The ground-state spin of Ni₆Cr₃ as a 9-site fragment of the triangular lattice

Sites 1, 2, 4, 6, 8, 9 are Ni²⁺ (s = 1); sites 3, 5, 7 are Cr³⁺ (s = 3/2). H = Σ J Sᵢ·Sⱼ over 14 bonds (model values, cm⁻¹):
J = 20 on 1–3, 2–4, 2–5, 4–5, 5–6, 5–8, 6–8, 7–9
J = 12 on 2–3, 3–6, 4–7, 7–8
J = 10 on 3–5, 5–7
Without diagonalizing, which total spin from 1/2 to 21/2 has the least energy E(S)? M is the total Sᶻ.

Bounds are rounded outwards (lower ones down, upper ones up). Differences and the percentage come from the printed bounds.

Lieb–Mattis fails on the loop 2–3–5–2, with its 3 antiferromagnetic bonds. A best collinear state turns 3, 4, 8, 9 down and frustrates 2–5, 5–6, 5–7, for an energy −337 + 2×82.5 = −172 and |M| = 3/2.

S(A) sums the spins on the sites A, and a ⊗ b → c gives the sizes of two spins and of their sum. In a coupled state Sᵢ acts as gᵢS(A) (projection theorem), with g = 1 at first. Joining A to B adds the energy K times the product S(A)·S(B), where K = Σ J gᵢgⱼ over the bonds between them:
  Align S(2,6) to 2: g = 1/2.
  Align S(4,8) to 2: g = 1/2.
  S₁ with S₃, 1 ⊗ 3/2 → 1/2: product (0.75 − 2 − 3.75)/2 = −2.5, K = 20, energy −50; g scales by (2 − 2.5)/0.75 = −2/3 and 5/3.
  S(1,3) with S(2,6), 1/2 ⊗ 2 → 3/2: product (3.75 − 0.75 − 6)/2 = −1.5, K = 2×12×(1/2)×(5/3) = 20, energy −30; g scales by (0.75 − 1.5)/3.75 = −1/5 and 6/5.
  S(1,2,3,6) with S₅, 3/2 ⊗ 3/2 → 1: product (2 − 3.75 − 3.75)/2 = −2.75, K = 2×20×(3/5) + 10×(−1/3) = 62/3, energy −341/6; g scales by 1/2 and 1/2.
  S(1,2,3,5,6) with S(4,8), 1 ⊗ 2 → 1: product (2 − 2 − 6)/2 = −3, K = 2×20×(3/10)×(1/2) + 2×20×(1/2)×(1/2) = 16, energy −48; g scales by (2 − 3)/2 = −1/2 and 3/2.
  S(1…6,8) with S₉, 1 ⊗ 1 → 2: product (6 − 2 − 2)/2 = 1, K = 0, energy 0; g scales by 1/2 and 1/2.
  S(1…6,8,9) with S₇, 2 ⊗ 3/2 → 1/2: product (0.75 − 6 − 3.75)/2 = −4.5, K = 2×12×(3/8) + 10×(−1/8) + 20×(1/2) = 17.75, energy −79.875.
So min E ≤ −50 − 30 − 341/6 − 48 − 79.875 = −6353/24, with S = 1/2. A matrix-product state certifies E(1/2) ≤ −280.57. Any sector with a lower bound above that is out.

Split H − 49.5M into solvable pieces, whose minima add up to a lower bound. M′ is a piece's own M:
  6 S₁·S₃ − 9M′ is least at 1 ⊗ 3/2 → 1/2: 6×(−2.5) − 9×(1/2) = −19.5; likewise S₇·S₉
  5 S₂·S₄ − 10M′ is least at 1 ⊗ 1 → 1: 5×(−1) − 10×1 = −15; likewise S₆·S₈
  7 S₃·S(1,2) − 17.5M′ is least at 3/2 ⊗ 2 → 3/2: 7×(−3) − 17.5×(3/2) = −47.25; likewise S₃·S(1,6), S₇·S(4,9) and S₇·S(8,9)
  2.5 S(2,3,5)² − 2.75M′ is least at spin 0: 2.5×0 − 2.75×0 = 0; likewise S(3,5,6)², S(4,5,7)² and S(5,7,8)²
  7.5 S(2,4,5)² − 19.25M′ is least at spin 1/2: 7.5×0.75 − 19.25×(1/2) = −4; likewise S(5,6,8)²
Bonds in several pieces get their full J: 2×7 + 6 = 20 on 1–3; 7 + 5 = 12 on 2–3; 15 + 5 = 20 on 2–4, 2–5; 2×5 = 10 on 3–5 (and bonds equivalent by symmetry). The pieces' fields total 2×17.5 + 9 = 44 on 1, 9; 19.25 + 17.5 + 10 + 2.75 = 49.5 on 2, 4, 6, 8; 2×17.5 + 9 + 2×2.75 = 49.5 on 3, 7; 2×19.25 + 4×2.75 = 49.5 on 5. The field missing on single spins costs at most 2×5.5×1 = 11. Subtract the squares' s(s+1) terms, 211.25. The sum is −2×19.5 − 2×15 − 4×47.25 − 2×4 − 11 − 211.25 = −488.25, so at M = S, E(S) ≥ −488.25 + 49.5S. That reaches −280.57 at S ≈ 4.20, and excludes S ≥ 9/2.

A moment bound minimizes ⟨H⟩ requiring only ⟨O†O⟩ ≥ 0 for spin polynomials O of a given degree (at degree 3, scalars and vectors on connected sites), and that S² acts as S(S+1) in the moments used. Optimality adds two facts about a sector's lowest state: ⟨[H, Sᵢ·Sⱼ×Sₖ]⟩ = 0, and ⟨[O, [H, O]]⟩ ≥ 0 for O = Σ c Sᵢ·Sⱼ. Certified bounds on E(S) (costs are for S = 1/2), with a dash where one wasn't run:
S | multiplets | degree 1 (14 moments, <0.1 s) ≥ | degree 2 (216, 0.1 s) ≥ | + optimality (216, 0.2 s) ≥ | + degree 3 (906, 1 s) ≥ | trial ≤
1/2 | 721 | −374.11 | −285.69 | −284.77 | −281.64 | −280.57
3/2 | 1220 | −368.24 | −277.03 | −276.24 | −272.49 | −271.23
5/2 | 1380 | −354.48 | −258.12 | – | – | –
7/2 | 1230 | −332.29 | −229.52 | – | – | –
The spins not listed are already excluded.

Degree 1 removes none; degree 2 removes S = 3/2, 5/2 and 7/2. E(1/2) is enclosed to 1.07 cm⁻¹ (0.38% of 280.57). So the ground state has S = 1/2, and not the collinear 3/2. The lowest level of another spin lies between −272.49 + 280.57 = 8.08 and −271.23 + 281.64 = 10.41 cm⁻¹ higher.

Uncertified, symmetrized ⟨Sᵢ·Sⱼ⟩ at S = 1/2 in the last relaxation (trial state in brackets), for one bond of each symmetry class: −2.37 (−2.37) on 1–3, −1.36 (−1.36) on 2–3, −0.78 (−0.75) on 2–4, −1.07 (−1.07) on 2–5, −0.25 (−0.26) on 3–5.